Is Seidl's plan optimal for three particles with a Gaussian repulsion?

On a continuous line, the unit cells from x = 0 to 9 have constant densities ρ = A 0.1, B 0.15, C 0.2, D 0.25, E 0.35, F 0.5, G 0.65, H 0.45, J 0.35. Pairs at distance d repel with w = exp(−d²/9). V is the least mean repulsion of any plan, a joint distribution of the 3 positions with density ρ.

Bounds on V are rounded outwards (lower ones down, upper ones up), and percentages come from the printed numbers. Numbers after “at least” are rounded down, and those after “within” up, as is the constant κ.

With ∫xρ = 16.55 and ∫x²ρ = 105.20, the mean d² of a pair is at most (105.20 − 273.9/3) = 13.9, which would need a fixed centre of mass. As w is falling and convex in d², V ≥ 0.640.

The running totals of ρ are 0.1, 0.25, 0.45, 0.7, 1.05, 1.55, 2.2, 2.65, 3. Seidl's plan puts particles where they reach t, t + 1 and t + 2, for t uniform in (0, 1), moving linearly through
t | positions | repulsion, at the unrounded positions
0 | 0, 4.86, 6.69 | 0.767
0.05 | 0.5, 5, 6.77 | 0.824
0.1 | 1, 5.1, 6.85 | 0.890
0.2 | 1.67, 5.3, 7 | 0.998
0.25 | 2, 5.4, 7.11 | 1.054
0.45 | 3, 5.8, 7.56 | 1.228
0.55 | 3.4, 6, 7.78 | 1.295
0.65 | 3.8, 6.15, 8 | 1.366
0.7 | 4, 6.23, 8.14 | 1.390
1 | 4.86, 6.69, 9 | 1.390
Integrating over t gives V ≤ 1.200243. The plan would be optimal if w were convex in d, but w is concave below d ≈ 2.12. The tangent at d = 3.37 stays under w down to 0, and using it on that stretch makes w convex and gives V ≥ 1.095454. The two differ because neighbours come within 1.70.

A plan on cell centres becomes a continuous one, with the same distances, when all particles slide together across their cells. This one gives V ≤ 1.224:
probability | cells | d | repulsion, rounded
0.05 | AEH | 4, 7, 3 | 0.169 + 0.004 + 0.368 = 0.541
0.05 | AFH | 5, 7, 2 | 0.062 + 0.004 + 0.641 = 0.707
0.15 | BFH | 4, 6, 2 | 0.169 + 0.018 + 0.641 = 0.828
0.2 | CGG | 4, 4, 0 | 0.169 + 0.169 + 1.000 = 1.338
0.2 | DGH | 3, 4, 1 | 0.368 + 0.169 + 0.895 = 1.432
0.05 | DGJ | 3, 5, 2 | 0.368 + 0.062 + 0.641 = 1.071
0.3 | EFJ | 1, 4, 3 | 0.895 + 0.169 + 0.368 = 1.432

For a lower bound, take any plan and round each coordinate up or down at random, independently and without bias, to a mesh of spacing h. That adds a variance of h²/6 on average, so if w″ ≤ κ the repulsion rises by at most κh²/6 for each pair, or κh²/2 in all. Here w″ peaks at d² = 13.5, and κ = 0.0992 suffices. Whatever the plan, each cell's weight goes equally to its ends, giving node occupations m. So for any potential u on the nodes, the rounded plan costs at least the mesh bound, Σmu + min(repulsion − Σu), minimized over all their configurations. For h = 1, with an optimal u rounded:
x = 0, 1, 2, 3, 4, 5, 6, 7, 8, 9: m = 0.05, 0.125, 0.175, 0.225, 0.3, 0.425, 0.575, 0.55, 0.4, 0.175; u = 0, 0.121, 0.325, 0.567, 0.948, 1.308, 1.402, 1.371, 1.073, 0.693
Rounded down, Σmu is 3.1505 and the minimum is −1.9720, with particles at 2, 6 and 7.

Finer meshes, with upper bounds from sliding plans across cells of side h (the best of which stands for V in gap/V), give
h | nodes | mesh bound | κh²/2, rounded up | V ≥ | V ≤ | gap/V | time
1 | 10 | 1.178 | 0.050 | 1.128 | 1.224 | 8.0% | 0.02 s
1/2 | 19 | 1.1889 | 0.0124 | 1.1765 | 1.2006 | 2.0% | 0.01 s
1/4 | 37 | 1.1920 | 0.0031 | 1.1889 | 1.1947 | 0.49% | 0.03 s
1/8 | 73 | 1.19251 | 0.00078 | 1.19173 | 1.19329 | 0.13% | 0.09 s
1/16 | 145 | 1.19272 | 0.00020 | 1.19252 | 1.19292 | 0.034% | 0.4 s
1/32 | 289 | 1.192776 | 0.000049 | 1.192727 | 1.192821 | 0.0079% | 3 s

In the finest mesh plan, particles can coincide, and the centre of mass has variance 0.54, against 0.70 in Seidl's. A particle's mean distance to its nearest neighbour, by its cell, is (uncertified)
cell | A | B | C | D | E | F | G | H | J
Seidl's plan | 4.49 | 3.75 | 3.10 | 2.53 | 2.00 | 1.74 | 1.87 | 1.76 | 2.08
mesh plan | 4.51 | 3.81 | 3.57 | 2.72 | 1.57 | 1.72 | 1.11 | 1.89 | 2.50

The best of these bounds are 1.192727 ≤ V ≤ 1.192821, so Seidl's plan is too high by at least 0.62%. Changing the range in w = exp(−d²/s), and taking the better of the mesh h = 1/16 and the bounds from Seidl's plan:
s | V ≥ | V ≤ | Seidl's plan | which is
1 | 0.04137 | 0.04138 | 0.04138 | optimal, as the tangent at d = 1.13 leaves w unchanged at all its distances
4 | 0.61022 | 0.61058 | 0.61058 | within 0.059%, but not proved optimal
25 | 1.9406 | 1.9409 | 1.9970 | too high by at least 2.8%
81 | 2.5701 | 2.5703 | 2.6112 | too high by at least 1.5%